Charge transfer with three strictly correlated electrons on 5 sites of a triangular lattice

A finite lattice model has three electrons, at most one per site. Along two unit vectors at 60°, the sites are A (2,0), B (3,0), C (0,1), D (1,1), E (2,1):

     A B
  C D E

The Coulomb pair energy 100/r is rounded to w = 100, 58, 50, 38 at squared distances r² = 1, 3, 4, 7. For 0 ≤ x ≤ 0.6 the mean occupations are ρ = A 0.1 + x, B 0.4 + x, C 1 − x, D 1 − x, E 0.5. A plan is a mixture of configurations (lists of occupied sites) with these means, and V(x) is the least mean repulsion of any plan.

The pair energies are
    B  C   D   E
A 100 58 100 100
B     38  58 100
C        100  50
D            100

Lower bounds. For a potential u on the sites, let c be the least of repulsion minus summed u over the 10 configurations. Averaging over a plan gives V(x) ≥ c + Σ u_i ρ_i(x), a line of slope u_A + u_B − u_C − u_D. Each u below is optimal at the stated x, and a configuration that attains c is in brackets.
1. At x = 0, u = (62, 0, 12, 104, 54) has c = 258 − 178 = 80 (ACD) and Σuρ = 149.2 − 54x, so V ≥ 229.2 − 54x.
2. At x = 0.6, u = (112, 92, 0, 62, 104) has c = 196 − 204 = −8 (ABC) and Σuρ = 162 + 142x, so V ≥ 154 + 142x.
3. Lines 1 and 2 cross at x ≈ 0.38, where u = (62, 42, 0, 70, 62) has c = 258 − 174 = 84 (ABD) and Σuρ = 124 + 34x, so V ≥ 208 + 34x.
4. Lines 1 and 3 cross at x ≈ 0.24, where u = (50, 8, 0, 92, 62) has c = 208 − 112 = 96 (ACE) and Σuρ = 131.2 − 34x, so V ≥ 227.2 − 34x.
5. Lines 3 and 4 cross at x ≈ 0.28, where u = (62, 20, 0, 92, 62) has c = 258 − 174 = 84 (ABD) and Σuρ = 137.2 − 10x, so V ≥ 221.2 − 10x.

Upper bounds. At both ends, and wherever the highest line changes, a plan attains it:
x = 0: 0.5 CDE + 0.4 BCD + 0.1 ACD costs 0.5·250 + 0.4·196 + 0.1·258 = 229.2.
Lines 1 and 4, x = 2/20 = 0.1: 0.5 BCD + 0.3 CDE + 0.1 ACE + 0.1 ADE costs 0.5·196 + 0.3·250 + 0.1·208 + 0.1·300 = 223.8.
Lines 4 and 5, x = 6/24 = 0.25: 0.5 BCD + 0.25 ACE + 0.15 BDE + 0.1 ADE costs 0.5·196 + 0.25·208 + 0.15·258 + 0.1·300 = 218.7.
Lines 5 and 3, x = 13.2/44 = 0.3: 0.4 BCD + 0.3 ACE + 0.2 BDE + 0.1 ABD costs 0.4·196 + 0.3·208 + 0.2·258 + 0.1·258 = 218.2.
Lines 3 and 2, x = 54/108 = 0.5: 0.5 ABD + 0.4 BCE + 0.1 ACE costs 0.5·258 + 0.4·188 + 0.1·208 = 225.
x = 0.6: 0.4 ABD + 0.3 BCE + 0.2 ABE + 0.1 ABC costs 0.4·258 + 0.3·188 + 0.2·300 + 0.1·196 = 239.2.
Mixing neighbouring plans attains it in between, so V is exact throughout. Its greatest sag below its end-to-end chord is 16, and relative to that the largest gap was 79% with 2 lines, 18% with 3 and 4.9% with 4.

At a kink two potentials are optimal, so their difference stops a combination of counts n from fluctuating:
x | slope | in every optimal plan
0.1 | −54 → −34 | n(BE) = 1
0.25 | −34 → −10 | n(AB) = 1
0.3 | −10 → 34 | n(B) − n(D) = 0
0.5 | 34 → 142 | 29n(D) + 25n(C) + 4n(E) = 29, and also n(CD) = 1
For any bias b between 34 and 142, V(x) − bx is least at x = 0.5.